A particle in a convex triangle

The vertices are A(0, 0), B(9, 1) and C(1, 7). Bound the lowest eigenvalue λ of the continuum −∇² with hard walls.

Bounds are rounded outwards (lower ones down, upper ones up), and mean energies are rounded up. Gaps come from the printed bounds.

Each side has a linear function d that vanishes on it, and a point's distance from it is d/|∇d|.

side | function | length | value at (3, 3) | length/distance
AB | d₁ = 9y − x | √82 | 24 | 41/12
BC | d₂ = 31 − 3x − 4y | 10 | 10 | 5
CA | d₃ = 7x − y | 5√2 | 18 | 25/9

The area is S = 31, the perimeter P = 26.126, and the last column adds up to Q = 11.194. As d₁ + 2d₂ + d₃ = 62, the inradius is R ≤ 62/(√82 + 10 + 5√2) ≤ 2.374. With j = 2.4048255… the first zero of J₀, the classical inequalities for convex regions give:

name | inequality | bound
Hersch | λ ≥ (π/2R)² | 0.4378
Makai | λ ≥ (πP/4S)² | 0.4381
Faber–Krahn | λ ≥ πj²/S | 0.5860
Pólya–Szegő | λ ≤ j²Q/2S | 1.045
Pólya | λ ≤ (πP/2S)² | 1.753

Next, |∇ψ|² = (7/40)(∂xψ − 2∂yψ)² + (1/45)(3∂xψ − ∂yψ)² + (5/72)(3∂xψ + 2∂yψ)². The longest chords in these directions are (62/19)×(1, −2) (between C and (81/19, 9/19)), (31/11)×(3, −1) (between B and (6/11, 42/11)) and (31/17)×(3, 2) (between A and (93/17, 62/17)). On a chord t×v, the squared derivative along v costs at least π²/t², so λ ≥ π²(2527/153760 + 121/43245 + 1445/69192) ≥ 0.3959.

Barta's bound is the infimum of −∇²φ/φ for a positive φ. With φ = d₁ d₂ d₃ that ratio is

66/(d₁d₂) + 32/(d₁d₃) + 34/(d₂d₃).

Exact Bernstein coefficients on 19 triangles show it to be at least 0.515. At (2.6, 2.6), where d = (20.8, 12.8, 15.6), it is 0.5168. This bound is below Faber–Krahn's.

Crouzeix–Raviart elements prove λ₂ ≥ 1.57, so Temple's bound is mean − variance/(1.57 − mean). The trial states are d₁d₂d₃ times a polynomial. The mean energy and variance below belong to the polynomial that is best for Temple, and Rayleigh's upper bound has its own.

degree | terms | mean | variance | Temple | Rayleigh | gap/Rayleigh | time
0 | 1 | 0.8450 | 0.3789 | 0.3223 | 0.8450 | 62% | 6 ms
1 | 3 | 0.80974 | 0.23344 | 0.5026 | 0.8093 | 38% | 7 ms
2 | 6 | 0.77868 | 0.0193 | 0.7542 | 0.7692 | 2.0% | 10 ms
4 | 15 | 0.76689 | 0.00154 | 0.76497 | 0.76534 | 0.048% | 20 ms
6 | 28 | 0.765305 | 2.6×10⁻⁵ | 0.765272 | 0.765295 | 0.0030% | 30 ms
8 | 45 | 0.7652940 | 4.7×10⁻⁶ | 0.7652881 | 0.7652939 | 0.00076% | 40 ms

Lehmann–Goerisch with 286 quintic finite-element functions gives 0.765293822 ≤ λ ≤ 0.765293895.